Li²⁺ in a spherical cavity: local-energy bounds

In atomic units, H = −½∇² − 3/r acts in the 3D continuum region r < 0.25, with ψ = 0 at r = 0.25. Bound E, the second level with ℓ = 0, from both sides. Levels are counted within that sector.

Bounds, including intermediate ones, are rounded outwards (lower ones down, upper ones up). Gaps and shortfalls come from the printed numbers.

Removing the wall at r = 0.25 lowers every level, to the Coulomb level n = 2, so E ≥ −3²/(2·2²) = −1.125. A share 0.12 of the kinetic energy holds −3/r above its level n = 1, −4.5/0.12. The other 0.88 sees the empty cavity, whose second level exceeds 315.8, so E ≥ 0.88·315.8 − 4.5/0.12 ≥ 240.4. The tangent 3/r ≤ (3/32)/r² + 24 turns the empty cavity's Bessel order 1/2 into 1/4. That function's second positive zero exceeds 5.906, so E ≥ 5.906²/0.125 − 24 ≥ 255.0.

Put r = 0.25x and write the radial function as f(x). On 0 < x < 1,
  Hf = [−8x f″ − 16f′ − 12f]/x.
The boundary condition is f(1) = 0. Any such f with one simple node and a bounded local energy e = Hf/f is the second eigenfunction of H − e, with eigenvalue 0, so E lies between the extremes of e. The node is put at x = 14/29. For e to stay finite, f needs f′(0) = −(3/4)f(0) (the cusp), f″(1) = −2f′(1) and f″(14/29) = −(29/7)f′(14/29).

The simplest choice is f = 1972936 − 1479702x − 15658237x² + 27635438x³ − 13939662x⁴ + 1469227x⁵ = (1 − x)(14 − 29x)(140924 + 327145x − 405557x² + 50663x³). Then e = (54953700 − 7292436x − 607956x²)/(140924 + 327145x − 405557x² + 50663x³), which is least near x = 0.49 and greatest at x = 1, so 244 ≤ E ≤ 416.

Degree 9 allows:
  f = (1 − x)(14 − 29x)(3724 + 8645x − 1853x² − 13084x³ − 4444x⁴ + 17099x⁵ − 8148x⁶ + 986x⁷) = 52136 − 39102x − 289681x² + 147208x³ + 446659x⁴ + 51042x⁵ − 978205x⁶ + 860039x⁷ − 278690x⁸ + 28594x⁹,
  f′ = −39102 − 579362x + 441624x² + 1786636x³ + 255210x⁴ − 5869230x⁵ + 6020273x⁶ − 2229520x⁷ + 257346x⁸,
  f″ = −579362 + 883248x + 5359908x² + 1020840x³ − 29346150x⁴ + 36121638x⁵ − 15606640x⁶ + 2058768x⁷,
  x·Hf = 14373912x − 10655796x² − 73231936x³ − 17609988x⁴ + 328064376x⁵ − 373559012x⁶ + 150204972x⁷ − 17243400x⁸ − 343128x⁹,
  e = (1026708 + 2392332x − 9728x² − 6243280x³ + 4277532x⁴ − 612144x⁵ − 11832x⁶)/(3724 + 8645x − 1853x² − 13084x³ − 4444x⁴ + 17099x⁵ − 8148x⁶ + 986x⁷).
Expand both polynomials in x^j(1 − x)^(7 − j):
j | numerator | denominator | ratio
0 | 1026708 | 3724 | 275.70
1 | 9579288 | 34713 | 275.96
2 | 35905132 | 128221 | 280.03
3 | 65527840 | 237666 | 275.71
4 | 62988552 | 227930 | 276.35
5 | 32109340 | 114612 | 280.16
6 | 8115664 | 29055 | 279.32
7 | 819588 | 2925 | 280.20
The denominators are positive, so f has no other zero and e is a weighted mean of the ratios. Rows 0 and 7, rounded outwards, prove 275.70 ≤ E ≤ 280.21.

The next level in the sector is Δ ≈ 390 higher. Polynomials that share a numerical solution's node, near x = 0.4821, are fitted to flatten e about its energy. Checked exactly, they give:
degree | lower | upper | gap/Δ | seconds
7 | 272.5 | 282.1 | 0.025 | 0.01
9 | 277.74 | 278.14 | 0.0010 | 0.02
11 | 277.9527 | 277.9599 | 1.8e-5 | 0.02
13 | 277.956440 | 277.956537 | 2.5e-7 | 0.03

At E ≈ 278.0 the eigenfunction's series begins 1 − 0.75x − 5.60x² + 2.87x³ + 9.52x⁴ − 3.80x⁵, and f/52136 begins 1 − 0.75x − 5.56x² + 2.82x³ + 8.57x⁴ + 0.979x⁵. The printed f of degree 9 has ⟨r⟩ ≈ 0.1255, against 0.1255 for the eigenfunction (both uncertified). Its bounds are 0.012 Δ apart, while its mean energy is only 3.8e-7 Δ above E (from unrounded values). With the node held at 14/29, the fit of degree 13 gives only 276.9 ≤ E ≤ 279.0, a gap of 0.0054 Δ. The comparison bounds fall short of the best upper bound by 0.72 Δ (free atom), 0.096 Δ (shared kinetic energy) and 0.059 Δ (inverse-square tangent).

Local-energy bounds on the lowest level at four values of ℓ:
ℓ | lower | upper
0 | 48.62 | 48.63
1 | 139.12 | 139.13
2 | 246.06 | 246.07
3 | 372.42 | 372.43
So E lies above the lowest levels of ℓ = 0, 1 and 2, and below every level of ℓ = 3.